The order of the low levels of two electrons on three charges 3/2 (equilateral triangle, R = 2 bohr)

Two electrons move in the continuum around fixed point charges: X(1), X(2) and X(3) form an equilateral triangle of side R, where R = 2. In atomic units Ĥ = h₁ + h₂ + 1/r₁₂, with h = −∇²/2 − (3/2)/r_X(1) − (3/2)/r_X(2) − (3/2)/r_X(3). Energies omit the Coulomb energy among the centres, 3·(9/4)/2 = 3.375. The point group is D3h, with X(1) at (1.15, 0, 0), X(2) at (−0.58, 1.00, 0) and X(3) at (−0.58, −1.00, 0). Levels are numbered 1¹A₁′, 2¹A₁′, … in each sector. How much of their order can be proved?

Bounds are rounded outwards (lower ones down, upper ones up). Gaps come from the printed numbers.

The states of h below −0.54 are counted by the eigenvalues above 1 of its Birman–Schwinger kernel. Expanding that in 1518 Sturmians, with a bound on the rest, shows that eigenvalue number 29 is at most 0.956, so there are only 28: 6×a₁′ + 6×e′ + 3×a₂″ + 3×e″ + a₂′. Gaussian orbitals |i⟩ approximate those, and a₂″ + 2×a₁′ + 2×e′ + e″ more allow for correlation. Bounds on their residuals prove h ≥ Σ eᵢ|i⟩⟨i| − 0.54(1 − P), where P projects on all 37. These are the main ones used below, with their radius about the centre of charge and their e:

orbital | √⟨r²⟩ | e
1a₁′ | 1.28 | −2.9800
1e′ | 1.56 | −2.3116
1a₂″ | 1.99 | −1.5648
2a₁′ | 2.78 | −1.2701
2e′ | 2.5 | −1.2083
3a₁′ | 2.7 | −1.0472
1e″ | 2.8 | −1.0220
3e′ | 3.5 | −0.9739

Without repulsion a configuration has its bare energy, the sum of its e. A state with an electron outside P is only known to lie above −2.9800 − 0.54 = −3.5200, a ceiling on every bound from these orbitals. Bazley's projection restores part of the repulsion: by Cauchy–Schwarz, 1/r₁₂ is at least the operator that is (Q r₁₂ Q)⁻¹ on a set Q of configurations and 0 elsewhere, so that replacement lowers every level. Here Q holds all 1369 products, and the true Ĥ in the same space gives upper bounds (15 s). Each gap is relative to the level's distance below the one-electron ion at −2.980.

level | leading configuration (uncertified) | its bare energy | lower | upper | gap
1¹A₁′ | (1a₁′)² 95% | −2.9800 − 2.9800 = −5.9600 | −5.282 | −5.261 | 0.92%
1³E′ | 1a₁′ 1e′ 99% | −2.9800 − 2.3116 = −5.2916 | −4.801 | −4.794 | 0.39%
1¹E′ | 1a₁′ 1e′ 85% | −2.9800 − 2.3116 = −5.2916 | −4.575 | −4.543 | 2.0%
1³A₂′ | (1e′)² 99% | −2.3116 − 2.3116 = −4.6232 | −4.152 | −4.144 | 0.69%
1³A₂″ | 1a₁′ 1a₂″ 97% | −2.9800 − 1.5648 = −4.5448 | −4.086 | −4.077 | 0.82%
2¹E′ | (1e′)² 71% | −2.3116 − 2.3116 = −4.6232 | −4.023 | −3.990 | 3.3%
1¹A₂″ | 1a₁′ 1a₂″ 93% | −2.9800 − 1.5648 = −4.5448 | −4.015 | −3.994 | 2.1%
2¹A₁′ | (1e′)² 83% | −2.3116 − 2.3116 = −4.6232 | −3.905 | −3.852 | 6.1%
1³A₁′ | 1a₁′ 2a₁′ 95% | −2.9800 − 1.2701 = −4.2501 | −3.879 | −3.873 | 0.67%
3¹A₁′ | 1a₁′ 2a₁′ 87% | −2.9800 − 1.2701 = −4.2501 | −3.832 | −3.818 | 1.7%
2³E′ | 1a₁′ 2e′ 93% | −2.9800 − 1.2083 = −4.1883 | −3.782 | −3.768 | 1.8%
3¹E′ | 1a₁′ 2e′ 71% | −2.9800 − 1.2083 = −4.1883 | −3.728 | −3.689 | 5.5%
2³A₁′ | 1a₁′ 3a₁′ 90% | −2.9800 − 1.0472 = −4.0272 | −3.650 | −3.634 | 2.4%
1¹E″ | 1a₁′ 1e″ 86% | −2.9800 − 1.0220 = −4.0020 | −3.649 | −3.638 | 1.7%
1³E″ | 1a₁′ 1e″ 92% | −2.9800 − 1.0220 = −4.0020 | −3.644 | −3.633 | 1.7%
3³E′ | 1a₁′ 3e′ 92% | −2.9800 − 0.9739 = −3.9539 | −3.642 | −3.636 | 0.91%
4¹E′ | 1a₁′ 3e′ 86% | −2.9800 − 0.9739 = −3.9539 | −3.628 | −3.616 | 1.9%
4¹A₁′ | 1a₁′ 3a₁′ 74% | −2.9800 − 1.0472 = −4.0272 | −3.627 | −3.600 | 4.4%

The same calculation puts every other level at −3.526 or above, so exactly 5·1 + 5·2 + 4·3 + 4·6 = 51 states lie lower, counting each level's spin and spatial degeneracy. The proved order is 1¹A₁′ < 1³E′ < 1¹E′ < 1³A₂′ < 1³A₂″ < {2¹E′, 1¹A₂″} < {2¹A₁′, 1³A₁′} < 3¹A₁′ < 2³E′ < 3¹E′ < {2³A₁′, 1¹E″, 1³E″, 3³E′} < {4¹E′, 4¹A₁′}, with overlapping enclosures in braces. Repulsion puts 1¹A₂″ below 2¹A₁′, although 1a₁′ 1a₂″ starts 0.0784 above (1e′)².

Separate Temple–Lehmann bounds with correlated Gaussians narrow 1¹A₁′ to [−5.26382686, −5.26382180], 1³E′ to [−4.79470798, −4.79470410] and 1¹E′ to [−4.5481630, −4.5481490].

Where one configuration makes up at least half of both a triplet and a singlet of the same symmetry, the best of these enclosures test Hund's rule. The means are those of the pure configuration in each spin:

configuration | levels | ⟨r₁₂⟩ | ⟨1/r₁₂⟩ | singlet − triplet | lower level
1a₁′ 1e′ | 1³E′, 1¹E′ | 2.19, 1.52 | 0.512, 0.893 | [0.24654110, 0.24655898] | triplet
1a₁′ 1a₂″ | 1³A₂″, 1¹A₂″ | 2.35, 2.06 | 0.492, 0.619 | [0.062, 0.092] | triplet
1a₁′ 2a₁′ | 1³A₁′, 3¹A₁′ | 2.88, 2.79 | 0.406, 0.501 | [0.041, 0.061] | triplet
1a₁′ 2e′ | 2³E′, 3¹E′ | 2.60, 2.54 | 0.452, 0.515 | [0.040, 0.093] | triplet
1a₁′ 3a₁′ | 2³A₁′, 4¹A₁′ | 2.77, 2.75 | 0.423, 0.463 | [0.007, 0.050] | triplet
1a₁′ 1e″ | 1³E″, 1¹E″ | 2.90, 2.88 | 0.402, 0.430 | [−0.016, 0.006] | undecided
1a₁′ 3e′ | 3³E′, 4¹E′ | 3.50, 3.48 | 0.339, 0.377 | [0.008, 0.026] | triplet